A wire network of eight cells at flux 1/4 per square

· 1 2 · ·
3 4 5 6 7
8 · · · ·

Equal digits mark the unit squares of one cell, and thin wires follow the cells' outlines. With f = 1/4 flux quanta per square, bound the lowest eigenvalue λ of (−i d/ds − a)², where a is the vector potential along a wire and junctions are Kirchhoff. In a superconductor, λ sets the Little–Parks shift of Tc.

Bounds are rounded outwards (lower ones down, upper ones up). Percentages come from the printed bounds.

From the picture's lower left corner, the junctions are at A(2, 3), B(1, 2), C(2, 2), D(3, 2), E(4, 2), F(0, 1), G(1, 1), H(2, 1), I(3, 1), J(4, 1). A ring of length P whose flux is δ from an integer costs at least (2πδ/P)². Share out each wire's kinetic energy among rings:

cells enclosed | wires | P | flux | level | share | share×level ≥
1 | AB AC BC | 4 | 1/4 | π²/64 | 1/5 | 0.030
2 | AC AD CD | 4 | 1/4 | π²/64 | 1/5 | 0.030
3 | BF BG FG | 4 | 1/4 | π²/64 | 1/10 | 0.015
6 | DE DI EJ IJ | 4 | 1/4 | π²/64 | 1/10 | 0.015
7 | EJ EJ′ | 4 | 1/4 | π²/64 | 3/5 | 0.092
8 | FG FG′ | 4 | 1/4 | π²/64 | 3/5 | 0.092
1, 2 | AB AD BC CD | 6 | 1/2 | π²/36 | 3/10 | 0.082
1, 4 | AB AC BG CH GH | 6 | 1/2 | π²/36 | 1/5 | 0.054
2, 5 | AC AD CH DI HI | 6 | 1/2 | π²/36 | 1/5 | 0.054
3, 4 | BC BF CH FG GH | 6 | 1/2 | π²/36 | 3/10 | 0.082
3, 8 | BF BG FG′ | 6 | 1/2 | π²/36 | 3/10 | 0.082
4, 5 | BC BG CD DI GH HI | 6 | 1/2 | π²/36 | 1/10 | 0.027
5, 6 | CD CH DE EJ HI IJ | 6 | 1/2 | π²/36 | 3/10 | 0.082
6, 7 | DE DI EJ′ IJ | 6 | 1/2 | π²/36 | 3/10 | 0.082
1, 4, 5 | AB AC BG CD DI GH HI | 8 | 3/4 | π²/256 | 1/10 | 0.003
2, 4, 5 | AC AD BC BG DI GH HI | 8 | 3/4 | π²/256 | 1/10 | 0.003
1, 2, 3, 4, 5, 8 | AB AD BF DI FG′ GH HI | 12 | 3/2 | π²/144 | 1/10 | 0.006
1, 2, 4, 5, 6, 7 | AB AD BG DE EJ′ GH HI IJ | 12 | 3/2 | π²/144 | 1/10 | 0.006

No wire's shares may exceed 1 in all, and each wire collects share×level from every ring through it. The phase θ is for later.

wire | cells beside it | ℓ | θ = 2πf∫x dy | share used | cost per probability
AB | 1 | 2 | −π/2 | 1 | 0.030 + 0.082 + 0.054 + 0.003 + 0.006 + 0.006 = 0.181
AC | 1, 2 | 1 | −π | 1 | 0.030 + 0.030 + 0.054 + 0.054 + 0.003 + 0.003 = 0.174
AD | 2 | 2 | −3π/2 | 1 | 0.030 + 0.082 + 0.054 + 0.003 + 0.006 + 0.006 = 0.181
BC | 1, 4 | 1 | 0 | 1 | 0.030 + 0.082 + 0.082 + 0.027 + 0.003 = 0.224
BF | 3 | 2 | 0 | 4/5 | 0.015 + 0.082 + 0.082 + 0.006 = 0.185
BG | 3, 4 | 1 | −π/2 | 1 | 0.015 + 0.054 + 0.082 + 0.027 + 0.003 + 0.003 + 0.006 = 0.190
CD | 2, 5 | 1 | 0 | 1 | 0.030 + 0.082 + 0.027 + 0.082 + 0.003 = 0.224
CH | 4, 5 | 1 | −π | 1 | 0.054 + 0.054 + 0.082 + 0.082 = 0.272
DE | 6 | 1 | 0 | 4/5 | 0.015 + 0.082 + 0.082 + 0.006 = 0.185
DI | 5, 6 | 1 | −3π/2 | 1 | 0.015 + 0.054 + 0.027 + 0.082 + 0.003 + 0.003 + 0.006 = 0.190
EJ | 6, 7 | 1 | −2π | 1 | 0.015 + 0.092 + 0.082 = 0.189
EJ′ | 7 | 3 | −5π/2 | 1 | 0.092 + 0.082 + 0.006 = 0.180
FG | 3, 8 | 1 | 0 | 1 | 0.015 + 0.092 + 0.082 = 0.189
FG′ | 8 | 3 | π/2 | 1 | 0.092 + 0.082 + 0.006 = 0.180
GH | 4 | 1 | 0 | 1 | 0.054 + 0.082 + 0.027 + 0.003 + 0.003 + 0.006 + 0.006 = 0.181
HI | 5 | 1 | 0 | 1 | 0.054 + 0.027 + 0.082 + 0.003 + 0.003 + 0.006 + 0.006 = 0.181
IJ | 6 | 1 | 0 | 4/5 | 0.015 + 0.082 + 0.082 + 0.006 = 0.185

The cheapest wire bounds the whole, so λ ≥ 0.174, set by AC. From above, London's trial state has constant modulus. If its phase winds (0, 0, 0, 0, 1, 0, 0, 0) times around the cells, its loop currents 2πj obey Kirchhoff's equations, with lengths as resistances and winding − flux as the source:

4j₁ − j₂ − j₄ = −1/4
−j₁ + 4j₂ − j₅ = −1/4
4j₃ − j₄ − j₈ = −1/4
−j₁ − j₃ + 4j₄ − j₅ = −1/4
−j₂ − j₄ + 4j₅ − j₆ = 1 − 1/4
−j₅ + 4j₆ − j₇ = −1/4
−j₆ + 4j₇ = −1/4
−j₃ + 4j₈ = −1/4

Thus j ≈ (−0.0938, −0.0497, −0.1035, −0.0756, 0.1450, −0.0447, −0.0737, −0.0884), and Σj×(right side) ≈ 0.2411. Times 4π², over the total length 24, this gives λ ≤ 0.3966. The windings (0, 0, 0, 0, 0, 0, 0, 0) give the next-lowest value, 0.4436.

Solving on each wire gives an exact count. The levels below k² number Σ⌊kℓ/π⌋ plus the negative pivots of the Hermitian matrix with diagonal Σ cot kℓ and off-diagonals −Σexp(iθ)/sin kℓ.

Here every kℓ is below π, so only the pivots count.

k | pivots, A to J | count
0.5484 | 2.66, 3.83, 4.03, 3.99, 2.28, 1.63, 1.26, 2.25, 2.25, 0.0023 | 0
0.5485 | 2.66, 3.82, 4.03, 3.98, 2.27, 1.63, 1.26, 2.25, 2.25, −0.00013 | 1

The count gives 0.30074 ≤ λ ≤ 0.30086. The rings reach 58% of that upper bound, and London's exceeds it by 32%.

The three methods at this and other fields:

flux f | rings' bound, best shares | λ | London's bound | windings
1/16 | 0.0159 | 0.0275 to 0.0276 | 0.0278 | (0, 0, 0, 0, 0, 0, 0, 0)
1/8 | 0.0627 | 0.108 to 0.109 | 0.111 | (0, 0, 0, 0, 0, 0, 0, 0)
3/16 | 0.113 | 0.222 to 0.223 | 0.250 | (0, 0, 0, 0, 0, 0, 0, 0)
1/4 | 0.190 | 0.30074 to 0.30086 | 0.397 | (0, 0, 0, 0, 1, 0, 0, 0)
3/8 | 0.180 | 0.466 to 0.467 | 0.588 | (0, 0, 0, 1, 0, 1, 0, 0)
1/2 | 0.308 | 0.450 to 0.451 | 0.559 | (0, 1, 0, 1, 0, 1, 0, 1)